Supersymmetric fermions on a hexagon

Spinless fermions may not occupy both ends of a bond, and the bonds are 1–2, 1–6, 2–3, 3–4, 4–5, 5–6. Pᵢ projects on the states with all neighbours of i empty, and H = Σᵢ λᵢ²Pᵢ + Σ λᵢλⱼ(Pᵢc†ᵢcⱼPⱼ + h.c.), the second sum over bonds. Find the lowest eigenvalue E₀, and the particle numbers N at which it occurs, for
  (a) λ = (1, 1, 1, 1, 1, 1)
  (b) λ = (1, 2, 1, 1, 2, 1)
  (c) λ = (3, 1, 3, 3, 3, 1)
  (d) λ = (2, 1, 2, 2, 1, 2)

(a) Q = Σ λᵢcᵢPᵢ has Q² = 0 and QQ† + Q†Q = H. So H ≥ 0, and Q pairs every state of positive energy with one of the other parity. Counting configurations by N gives Witten's index 1 − 6 + 9 − 2 = 2, so E₀ = 0. With kets listing the occupied sites, created in ascending order, Q|i⟩ = λᵢ|∅⟩ and
  Q|13⟩ = −|1⟩ + |3⟩; Q|14⟩ = −|1⟩ + |4⟩; Q|15⟩ = −|1⟩ + |5⟩; Q|24⟩ = −|2⟩ + |4⟩; Q|25⟩ = −|2⟩ + |5⟩; Q|26⟩ = −|2⟩ + |6⟩; Q|35⟩ = −|3⟩ + |5⟩; Q|36⟩ = −|3⟩ + |6⟩; Q|46⟩ = −|4⟩ + |6⟩
  Q|135⟩ = |13⟩ − |15⟩ + |35⟩; Q|246⟩ = |24⟩ − |26⟩ + |46⟩
On N = 1 to 3, Q has the ranks 1, 5, 2, whatever the λ, as rescaling each ket by the product of its λᵢ shows. A sector has as many zero-energy states as configurations, minus the ranks of Q into it and out of it. At N = 2 the number of zero-energy states is 9 − 5 − 2 = 2, such as |14⟩ − |15⟩ − |24⟩ + 2|25⟩ − |26⟩ − |35⟩ + |36⟩. On that state Q gives the coefficients −1 + 1 on |1⟩, 1 − 2 + 1 on |2⟩, 1 − 1 on |3⟩, 1 − 1 on |4⟩, −1 + 2 − 1 on |5⟩, −1 + 1 on |6⟩, and Q† gives 1 − 1 on |135⟩, −1 + 1 on |246⟩. All these sums vanish. So E₀ = 0, and it occurs only at N = 2.

(b) Now
  Q|13⟩ = −|1⟩ + |3⟩; Q|14⟩ = −|1⟩ + |4⟩; Q|15⟩ = −2|1⟩ + |5⟩; Q|24⟩ = −|2⟩ + 2|4⟩; Q|25⟩ = −2|2⟩ + 2|5⟩; Q|26⟩ = −|2⟩ + 2|6⟩; Q|35⟩ = −2|3⟩ + |5⟩; Q|36⟩ = −|3⟩ + |6⟩; Q|46⟩ = −|4⟩ + |6⟩
  Q|135⟩ = 2|13⟩ − |15⟩ + |35⟩; Q|246⟩ = |24⟩ − |26⟩ + 2|46⟩
On N = 1 to 3, Q has the ranks 1, 5, 2. At N = 2 the number of zero-energy states is 9 − 5 − 2 = 2, such as 2|14⟩ − |15⟩ − |24⟩ + |25⟩ − |26⟩ − |35⟩ + 2|36⟩. On that state Q gives the coefficients −2 + 2 on |1⟩, 1 − 2 + 1 on |2⟩, 2 − 2 on |3⟩, 2 − 2 on |4⟩, −1 + 2 − 1 on |5⟩, −2 + 2 on |6⟩, and Q† gives 1 − 1 on |135⟩, −1 + 1 on |246⟩. All these sums vanish. So E₀ = 0, and it occurs only at N = 2.

(c) Now
  Q|13⟩ = −3|1⟩ + 3|3⟩; Q|14⟩ = −3|1⟩ + 3|4⟩; Q|15⟩ = −3|1⟩ + 3|5⟩; Q|24⟩ = −3|2⟩ + |4⟩; Q|25⟩ = −3|2⟩ + |5⟩; Q|26⟩ = −|2⟩ + |6⟩; Q|35⟩ = −3|3⟩ + 3|5⟩; Q|36⟩ = −|3⟩ + 3|6⟩; Q|46⟩ = −|4⟩ + 3|6⟩
  Q|135⟩ = 3|13⟩ − 3|15⟩ + 3|35⟩; Q|246⟩ = |24⟩ − 3|26⟩ + |46⟩
On N = 1 to 3, Q has the ranks 1, 5, 2. At N = 2 the number of zero-energy states is 9 − 5 − 2 = 2, such as −8|13⟩ + 27|14⟩ − 19|15⟩ − 81|24⟩ + 90|25⟩ − 27|26⟩ − 11|35⟩ + 9|36⟩. On that state Q gives the coefficients 24 − 81 + 57 on |1⟩, 243 − 270 + 27 on |2⟩, −24 + 33 − 9 on |3⟩, 81 − 81 on |4⟩, −57 + 90 − 33 on |5⟩, −27 + 27 on |6⟩, and Q† gives −24 + 57 − 33 on |135⟩, −81 + 81 on |246⟩. All these sums vanish. So E₀ = 0, and it occurs only at N = 2.

(d) Now
  Q|13⟩ = −2|1⟩ + 2|3⟩; Q|14⟩ = −2|1⟩ + 2|4⟩; Q|15⟩ = −|1⟩ + 2|5⟩; Q|24⟩ = −2|2⟩ + |4⟩; Q|25⟩ = −|2⟩ + |5⟩; Q|26⟩ = −2|2⟩ + |6⟩; Q|35⟩ = −|3⟩ + 2|5⟩; Q|36⟩ = −2|3⟩ + 2|6⟩; Q|46⟩ = −2|4⟩ + 2|6⟩
  Q|135⟩ = |13⟩ − 2|15⟩ + 2|35⟩; Q|246⟩ = 2|24⟩ − 2|26⟩ + |46⟩
On N = 1 to 3, Q has the ranks 1, 5, 2. At N = 2 the number of zero-energy states is 9 − 5 − 2 = 2, such as |14⟩ − 2|15⟩ − 2|24⟩ + 8|25⟩ − 2|26⟩ − 2|35⟩ + |36⟩. On that state Q gives the coefficients −2 + 2 on |1⟩, 4 − 8 + 4 on |2⟩, 2 − 2 on |3⟩, 2 − 2 on |4⟩, −4 + 8 − 4 on |5⟩, −2 + 2 on |6⟩, and Q† gives 4 − 4 on |135⟩, −4 + 4 on |246⟩. All these sums vanish. So E₀ = 0, and it occurs only at N = 2.